The critical coupling of an exponential well

(a) A particle in three dimensions has H = p² − λv, with ħ = 1, v = q(1 + q²/2)/(1 − q) and q = e^(−r). Enclose the coupling λ₁ above which it has a negative level.
(b) As in (a), with v = q(1 + 2q²)/(1 − q).
(c) As in (a), with v = q(1 + 3q²)/(1 − q).

Bounds are rounded outwards (lower ones down, upper ones up), and β is rounded up. Gaps and percentages come from the rounded numbers as printed.

(a) The lowest state is an s wave. Let f = rψ, which vanishes at r = 0 and is bounded at zero energy. Let G invert f ↦ −f″; here Gqⁿ = (1 − qⁿ)/n². Then 1/λ₁ is the top eigenvalue of the positive Birman–Schwinger operator K = Gv. The trace of K is ∫rv dr = π²/4 − 5/8, so λ₁ ≥ 1/(π²/4 − 5/8) > 0.54276.

For f > 0 and g = Kf, −g″ = vf, so Barta's inequality and the Rayleigh quotient of g give inf f/g ≤ λ₁ ≤ ∫vfg/∫vg². Integrals use ∫qⁿ dr = 1/n.

With f = 1 − q, vf = q + q³/2 and g = (1/18)h, where h = 19 − 18q − q³.
  (19 + q + q²)(f/g − 6/7) = 12/7 − 6q/7 − 6q²/7 = (1 − q)(12/7 + 6q/7) ≥ 0
  ∫vfh = 19 − 9 + 19/6 − 5/2 − 1/12 = 127/12
  ∫vh² = 361 − 323/2 + 121/2 − 397/8 − 1/10 − 13/4 − 1/14 − 1/16 = 115859/560
So λ₁ ≥ 6/7 > 0.85714 and λ₁ ≤ 18·(127/12)/(115859/560) < 0.92078.

By the trace, K's other eigenvalues are at most π²/4 − 5/8 − 115859/106680 ≤ 0.76 = β. This f has ∫vf² = 1 − 1/2 + 1/6 − 1/8 = 13/24, and Temple's inequality for K gives λ₁ ≥ (∫vfg − β∫vf²)/(∫vg² − β∫vfg) = (127/216 − 0.76·(13/24))/(115859/181440 − 0.76·(127/216)) > 0.91964.

So 0.91964 ≤ λ₁ ≤ 0.92078, a gap of 0.12% of λ₁ itself. Numerically (uncertified) λ₁ ≈ 0.920597. On the same scale the lower bounds 0.54276, 0.85714 and 0.91964 miss it by 41%, 6.9% and 0.10%, and the upper by 0.020%.

(b) The trace of K is ∫rv dr = π²/2 − 5/2, so λ₁ ≥ 1/(π²/2 − 5/2) > 0.4107.

With f = 1 − q, vf = q + 2q³ and g = (1/9)h, where h = 11 − 9q − 2q³.
  (11 + 2q + 2q²)(f/g − 3/5) = 12/5 − 6q/5 − 6q²/5 = (1 − q)(12/5 + 6q/5) ≥ 0
  ∫vfh = 11 − 9/2 + 22/3 − 5 − 2/3 = 49/6
  ∫vh² = 121 − 77/2 + 82 − 97/2 + 4/5 − 14 − 8/7 − 1 = 3523/35
So λ₁ ≥ 3/5 = 0.6 and λ₁ ≤ 9·(49/6)/(3523/35) = 5145/7046 < 0.7303.

By the trace, K's other eigenvalues are at most π²/2 − 5/2 − 7046/5145 ≤ 1.1 = β. This f has ∫vf² = 1 − 1/2 + 2/3 − 1/2 = 2/3, and Temple's inequality for K gives λ₁ ≥ (∫vfg − β∫vf²)/(∫vg² − β∫vfg) = (49/54 − 1.1·(2/3))/(3523/2835 − 1.1·(49/54)) = 42/59 > 0.7118.

So 0.7118 ≤ λ₁ ≤ 0.7303, a gap of 2.5% of λ₁ itself. Numerically (uncertified) λ₁ ≈ 0.72833. On the same scale the lower bounds 0.4107, 0.6000 and 0.7118 miss it by 44%, 18% and 2.3%, and the upper by 0.27%.

(c) The trace of K is ∫rv dr = 2π²/3 − 15/4, so λ₁ ≥ 1/(2π²/3 − 15/4) > 0.353.

With f = 1 − q, vf = q + 3q³ and g = (1/3)h, where h = 4 − 3q − q³.
  (4 + q + q²)(f/g − 1/2) = 1 − q/2 − q²/2 = (1 − q)(1 + q/2) ≥ 0
  ∫vfh = 4 − 3/2 + 4 − 5/2 − 1/2 = 7/2
  ∫vh² = 16 − 4 + 49/3 − 31/4 + 2/5 − 11/3 − 3/7 − 3/8 = 13871/840
So λ₁ ≥ 1/2 = 0.5 and λ₁ ≤ 3·(7/2)/(13871/840) = 8820/13871 < 0.636.

By the trace, K's other eigenvalues are at most 2π²/3 − 15/4 − 13871/8820 ≤ 1.3 = β. This f has ∫vf² = 1 − 1/2 + 1 − 3/4 = 3/4, and Temple's inequality for K gives λ₁ ≥ (∫vfg − β∫vf²)/(∫vg² − β∫vfg) = (7/6 − 1.3·(3/4))/(13871/7560 − 1.3·(7/6)) = 1449/2405 > 0.602.

So 0.602 ≤ λ₁ ≤ 0.636, a gap of 5.4% of λ₁ itself. Numerically (uncertified) λ₁ ≈ 0.6329. On the same scale the lower bounds 0.353, 0.500 and 0.602 miss it by 44%, 21% and 4.9%, and the upper by 0.49%.